Hydrogen in a spherical cavity with a harmonic potential: hypervirial bounds

In atomic units, H = −½∇² − 1/r + 0.0002r² acts in the 3D continuum region r < 10, with ψ = 0 at r = 10. Use moments of the density to locate E, the second level with ℓ = 2, and its force on the wall at r = R = 10, meaning −∂E/∂R at fixed potential. Levels are counted within that sector.

Bounds, including intermediate ones, are rounded outwards (lower ones down, upper ones up). Gaps come from the printed numbers.

With r = 10x and e = 200E, u = r × (radial function) obeys −u″ + Qu = eu, where Q = 6/x² − 20/x + 4x². Let ∫u² dx = 1 and w = u′(1)². For g(0) = 0, the commutator with g∂ + ∂g gives ⟨Dg⟩ = g(1)w, where Dg = ½g‴ + 2(e − Q)g′ − Q′g. So
  g = x: w = 2e + 20⟨1/x⟩ − 16⟨x²⟩
  g = x²: w = 4e⟨x⟩ − 12⟨1/x⟩ + 60 − 24⟨x³⟩
  g = x³: w = 6e⟨x²⟩ − 21 + 100⟨x⟩ − 32⟨x⁴⟩
  g = x⁴: w = 8e⟨x³⟩ − 24⟨x⟩ + 140⟨x²⟩ − 40⟨x⁵⟩
  g = x⁵: w = 10e⟨x⁴⟩ − 18⟨x²⟩ + 180⟨x³⟩ − 48⟨x⁶⟩
  g = x⁶: w = 12e⟨x⁵⟩ + 220⟨x⁴⟩ − 56⟨x⁷⟩
  g = x⁷: w = 14e⟨x⁶⟩ + 33⟨x⁴⟩ + 260⟨x⁵⟩ − 64⟨x⁸⟩
  g = x⁸: w = 16e⟨x⁷⟩ + 84⟨x⁵⟩ + 300⟨x⁶⟩ − 72⟨x⁹⟩
If Dg > 0 inside and g(1) ≤ 0, the two sides have opposite signs, so no level has that e. Dg is linear in e, so checking two energies excludes all between. The windows below are placed knowing the levels, from local-energy bounds.

g = x − 10x² + 158x³ − 1118x⁴ + 3219x⁵ − 4366x⁶ + 2811x⁷ − 695x⁸ has g(1) = 0 and
  x·Dg = e(2x − 40x² + 948x³ − 8944x⁴ + 32190x⁵ − 52392x⁶ + 39354x⁷ − 11120x⁸) + 140 − 3918x + 42632x² − 214478x³ + 579660x⁴ − 872813x⁵ + 717200x⁶ − 363012x⁷ + 244496x⁸ − 179904x⁹ + 50040x¹⁰.
At e = 13 that is 140 − 3892x + 42112x² − 202154x³ + 463388x⁴ − 454343x⁵ + 36104x⁶ + 148590x⁷ + 99936x⁸ − 179904x⁹ + 50040x¹⁰, which stays above 1.2 on 0 < x < 1, coming closest near x = 0.75.
At e = 16 that is 140 − 3886x + 41992x² − 199310x³ + 436556x⁴ − 357773x⁵ − 121072x⁶ + 266652x⁷ + 66576x⁸ − 179904x⁹ + 50040x¹⁰, which stays above 0.95 on 0 < x < 1, coming closest near x = 0.37.
This excludes 13 ≤ e ≤ 16.

g = 2x − 37x² + 341x³ − 1698x⁴ + 4699x⁵ − 7447x⁶ + 6731x⁷ − 3231x⁸ + 640x⁹ has g(1) = 0 and
  x·Dg = e(4x − 148x² + 2046x³ − 13584x⁴ + 46990x⁵ − 89364x⁶ + 94234x⁷ − 51696x⁸ + 11520x⁹) + 484 − 9381x + 74852x² − 322334x³ + 846708x⁴ − 1427129x⁵ + 1546576x⁶ − 1095012x⁷ + 634632x⁸ − 430784x⁹ + 232632x¹⁰ − 51200x¹¹.
At e = 23 that is 484 − 9289x + 71448x² − 275276x³ + 534276x⁴ − 346359x⁵ − 508796x⁶ + 1072370x⁷ − 554376x⁸ − 165824x⁹ + 232632x¹⁰ − 51200x¹¹, which stays above 0.7 on 0 < x < 1, coming closest near x = 0.64.
At e = 29 that is 484 − 9265x + 70560x² − 263000x³ + 452772x⁴ − 64419x⁵ − 1044980x⁶ + 1637774x⁷ − 864552x⁸ − 96704x⁹ + 232632x¹⁰ − 51200x¹¹, which stays above 0.26 on 0 < x < 1, coming closest near x = 0.39.
This excludes 23 ≤ e ≤ 29.

Local-energy bounds show that the second level is the only one between e = 29 and 74, with the next Δ ≈ 63.7 higher. For each degree of g, linear programs extend chains of excluded windows inwards from those two values until the steps become small, each aimed part of the way to the known level and checked exactly. On what is left, any g with g(1) = 1 puts w between the extremes of Dg.
degree | new windows | e ≥ | e ≤ | gap/Δ | w ≥ | w ≤ | seconds
4 | 0 | 29 | 74 | 0.71 | – | – | 0.05
6 | 0 | 29 | 74 | 0.71 | – | – | 0.07
8 | 0 | 29 | 74 | 0.71 | – | – | 0.09
10 | 3 | 36 | 74 | 0.60 | – | – | 0.2
12 | 13 | 40.1 | 44.4 | 0.068 | 117.9 | 126.7 | 0.6
14 | 9 | 41.69 | 42.44 | 0.012 | 121.1 | 122.8 | 0.5
16 | 17 | 41.938 | 41.979 | 6.4e-4 | 121.695 | 121.781 | 1
The best of these give 0.20969 ≤ E ≤ 0.20990, and the force w/(2R³) = w/2000 lies between 0.060847 and 0.060891.

The eigenfunction has e ≈ 42.0, ⟨1/x⟩ ≈ 2.187, ⟨x⟩ ≈ 0.5626 and ⟨x²⟩ ≈ 0.3697 (uncertified), so the first relation reads w ≈ 84.0 + 43.7 − 5.9 ≈ 122.